A ring of 21 squares around 1/6 of a flux quantum

· A B C D · ·
· E ○ F G H I
· J ○ K L · ·
M N ○ O · · ·
P ○ ○ Q · · ·
R S T U · · ·

A flux f = 1/6 threads the hole ○, and the lettered unit squares are field-free, with Neumann walls. Bound the lowest eigenvalue λ₁ of the continuum magnetic Laplacian.

Bounds, including those on the difference between two levels, are rounded outwards (lower ones down, upper ones up). Gaps and that difference come from the printed bounds.

For an upper bound, let ψ have constant modulus, and let its phase change only across the strips from the hole to the outside: B, E, J, O, P, Q, S and T of length 1; KL and MN of length 2; AEJN and FGHI of length 4. They cross at right angles in E, J and N, and add like resistors, to Σ1/length = 19/2, so λ₁ ≤ (π/3)²/(21×19/2) ≤ 0.00550.

From below, split ψ into its means on the squares and a remainder, which costs at least π². That gives 1/λ₁ ≤ 1/a + 1/π², where a is the lowest level of the squares' graph Laplacian, with the phase π/3 on RS. Less 0.00337, that matrix has these Gaussian pivots:

square | neighbours | diagonal | pivot
A | B E | 1.99663 | 1.997
B | A C | 1.99663 | 1.496
C | B D F | 2.99663 | 2.328
D | C G | 1.99663 | 1.567
E | A J | 1.99663 | 1.267
F | C G K | 2.99663 | 2.423
G | D F H L | 3.99663 | 2.668
H | G I | 1.99663 | 1.622
I | H | 0.99663 | 0.380
J | E N | 1.99663 | 1.185
K | F L O | 2.99663 | 2.404
L | G K | 1.99663 | 0.654
M | N P | 1.99663 | 1.997
N | J M | 1.99663 | 0.624
O | K Q | 1.99663 | 1.081
P | M R | 1.99663 | 1.082
Q | O U | 1.99663 | 1.061
R | P S | 1.99663 | 1.063
S | R T | 1.99663 | 1.056
T | S U | 1.99663 | 1.049
U | Q T | 1.99663 | 0.00015

All 21 are positive, so a > 0.00337 and λ₁ ≥ 0.00336. On Crouzeix–Raviart triangles of diameter h:

h | edges | Liu's bound | linear Ritz | gap/Ritz | time
1 | 145 | 0.00373 | 0.00453 | 18% | 20 ms
1/2 | 542 | 0.00392 | 0.00425 | 7.8% | 50 ms
1/4 | 2092 | 0.00400 | 0.00414 | 3.4% | 0.1 s
1/8 | 8216 | 0.004045 | 0.004096 | 1.2% | 0.4 s

Given Liu's bound on a higher level, Lehmann–Goerisch with quartic elements encloses two.

f | graph bound | given | λ₁ | λ₂ | strips' bound
1/12 | 0.000848 | λ₃ ≥ 0.204 | 0.001023 to 0.001024 | 0.1075 to 0.1076 | π²/7182 ≤ 0.00138
1/6 | 0.00336 | λ₃ ≥ 0.217 | 0.004069 to 0.004070 | 0.09603 to 0.09605 | 2π²/3591 ≤ 0.00550
1/4 | 0.00749 | λ₃ ≥ 0.232 | 0.009051 to 0.009052 | 0.08189 to 0.08191 | π²/798 ≤ 0.0124
1/3 | 0.0129 | λ₃ ≥ 0.246 | 0.01573 to 0.01574 | 0.06769 to 0.06770 | 8π²/3591 ≤ 0.0220
5/12 | 0.0190 | λ₃ ≥ 0.255 | 0.02331 to 0.02332 | 0.05529 to 0.05530 | 25π²/7182 ≤ 0.0344
1/2 | 0.0226 | λ₃ ≥ 0.259 | 0.02791 to 0.02792 | 0.04905 to 0.04906 | 2π²/399 ≤ 0.0495

At f = 1/2 they avoid crossing by 0.0211 to 0.0212, and the lower quartic state has these probabilities, in percent and uncertified:

  · 4.9 6.2 7.7 8.4   ·   ·
  · 3.5   ○ 7.9 8.5 9.3 9.8
  · 1.9   ○ 7.4 8.1   ·   ·
0.4 0.9   ○ 5.9   ·   ·   ·
0.1   ○   ○ 4.1   ·   ·   ·
0.1 0.5 1.6 2.8   ·   ·   ·